The order of the low levels of Li₄¹⁰⁺ (regular tetrahedron, R = 0.8 bohr)

Two electrons move in the continuum around fixed nuclei: Li(1), Li(2), Li(3) and Li(4) form a regular tetrahedron of edge R, where R = 0.8. In atomic units Ĥ = h₁ + h₂ + 1/r₁₂, with h = −∇²/2 − 3/r_Li(1) − 3/r_Li(2) − 3/r_Li(3) − 3/r_Li(4). Energies omit the nuclear repulsion, 6·9/0.8 = 67.5. The point group is Td, with Li(1) at (0.28, 0.28, 0.28), Li(2) at (−0.28, −0.28, 0.28), Li(3) at (0.28, −0.28, −0.28) and Li(4) at (−0.28, 0.28, −0.28). Levels are numbered 1¹A₁, 2¹A₁, … in each sector. How much of their order can be proved?

Bounds are rounded outwards (lower ones down, upper ones up). Gaps come from the printed numbers.

The states of h below −5.8 are counted by the eigenvalues above 1 of its Birman–Schwinger kernel. Expanding that in 1540 Sturmians, with a bound on the rest, shows that eigenvalue number 14 is at most 0.92, so there are only 13: 2×a₁ + 3×t₂ + e. Gaussian orbitals |i⟩ approximate those, and 2×a₁ + 2×t₂ + e more allow for correlation. Bounds on their residuals prove h ≥ Σ eᵢ|i⟩⟨i| − 5.8(1 − P), where P projects on all 23. These are the main ones used below, with their radius about the centre of charge and their e:

orbital | √⟨r²⟩ | e
1a₁ | 0.522 | −18.475
1t₂ | 0.675 | −13.381
2a₁ | 1.11 | −8.430
2t₂ | 0.995 | −7.860
1e | 1.1 | −7.267

Without repulsion a configuration has its bare energy, the sum of its e. A state with an electron outside P is only known to lie above −18.475 − 5.8 = −24.275, a ceiling on every bound from these orbitals. Bazley's projection restores part of the repulsion: by Cauchy–Schwarz, 1/r₁₂ is at least the operator that is (Q r₁₂ Q)⁻¹ on a set Q of configurations and 0 elsewhere, so that replacement lowers every level. Here Q holds all 529 products, and the true Ĥ in the same space gives upper bounds (12 s). Each gap is relative to the level's distance below the one-electron ion at −18.474.

level | leading configuration (uncertified) | its bare energy | lower | upper | gap
1¹A₁ | (1a₁)² 99% | −18.475 − 18.475 = −36.950 | −35.229 | −35.145 | 0.50%
1³T₂ | 1a₁ 1t₂ over 99% | −18.475 − 13.381 = −31.856 | −30.639 | −30.617 | 0.18%
1¹T₂ | 1a₁ 1t₂ 98% | −18.475 − 13.381 = −31.856 | −30.140 | −30.019 | 1.0%
1³A₁ | 1a₁ 2a₁ over 99% | −18.475 − 8.430 = −26.905 | −25.945 | −25.927 | 0.24%
2¹A₁ | 1a₁ 2a₁ 98% | −18.475 − 8.430 = −26.905 | −25.794 | −25.718 | 1.0%
1³T₁ | (1t₂)² over 99% | −13.381 − 13.381 = −26.762 | −25.593 | −25.569 | 0.34%
1¹E | (1t₂)² 93% | −13.381 − 13.381 = −26.762 | −25.590 | −25.557 | 0.47%
2¹T₂ | (1t₂)² 50% | −13.381 − 13.381 = −26.762 | −25.522 | −25.478 | 0.63%
2³T₂ | 1a₁ 2t₂ over 99% | −18.475 − 7.860 = −26.335 | −25.306 | −25.249 | 0.84%
3¹A₁ | (1t₂)² 97% | −13.381 − 13.381 = −26.762 | −25.064 | −24.881 | 2.9%
3¹T₂ | 1a₁ 2t₂ 50% | −18.475 − 7.860 = −26.335 | −25.003 | −24.813 | 3.0%
1³E | 1a₁ 1e over 99% | −18.475 − 7.267 = −25.742 | −24.777 | −24.719 | 0.93%
2¹E | 1a₁ 1e 93% | −18.475 − 7.267 = −25.742 | −24.696 | −24.583 | 1.8%

The same calculation puts every other level at −24.275 or above, so exactly 3·1 + 2·2 + 4·3 + 1·6 + 3·9 = 52 states lie lower, counting each level's spin and spatial degeneracy. The proved order is 1¹A₁ < 1³T₂ < 1¹T₂ < 1³A₁ < 2¹A₁ < {1³T₁, 1¹E} < 2¹T₂ < 2³T₂ < {3¹A₁, 3¹T₂} < 1³E < 2¹E, with overlapping enclosures in braces. Repulsion puts 2³T₂ below 3¹A₁, although 1a₁ 2t₂ starts 0.427 above (1t₂)².

Separate Temple–Lehmann bounds with correlated Gaussians narrow 1¹A₁ to [−35.1502633, −35.1502288], 1³T₂ to [−30.6181885, −30.6180961] and 1¹T₂ to [−30.028412, −30.028141].

Where one configuration makes up at least half of both a triplet and a singlet of the same symmetry, the best of these enclosures test Hund's rule. The means are those of the pure configuration in each spin:

configuration | levels | ⟨r₁₂⟩ | ⟨1/r₁₂⟩ | singlet − triplet | lower level
1a₁ 1t₂ | 1³T₂, 1¹T₂ | 0.903, 0.679 | 1.25, 1.94 | [0.5896841, 0.5900475] | triplet
1a₁ 2a₁ | 1³A₁, 2¹A₁ | 1.16, 1.12 | 1.00, 1.25 | [0.133, 0.227] | triplet
1a₁ 2t₂ | 2³T₂, 3¹T₂ | 1.06, 1.04 | 1.10, 1.24 | [0.246, 0.493] | triplet
1a₁ 1e | 1³E, 2¹E | 1.12, 1.11 | 1.04, 1.14 | [0.023, 0.194] | triplet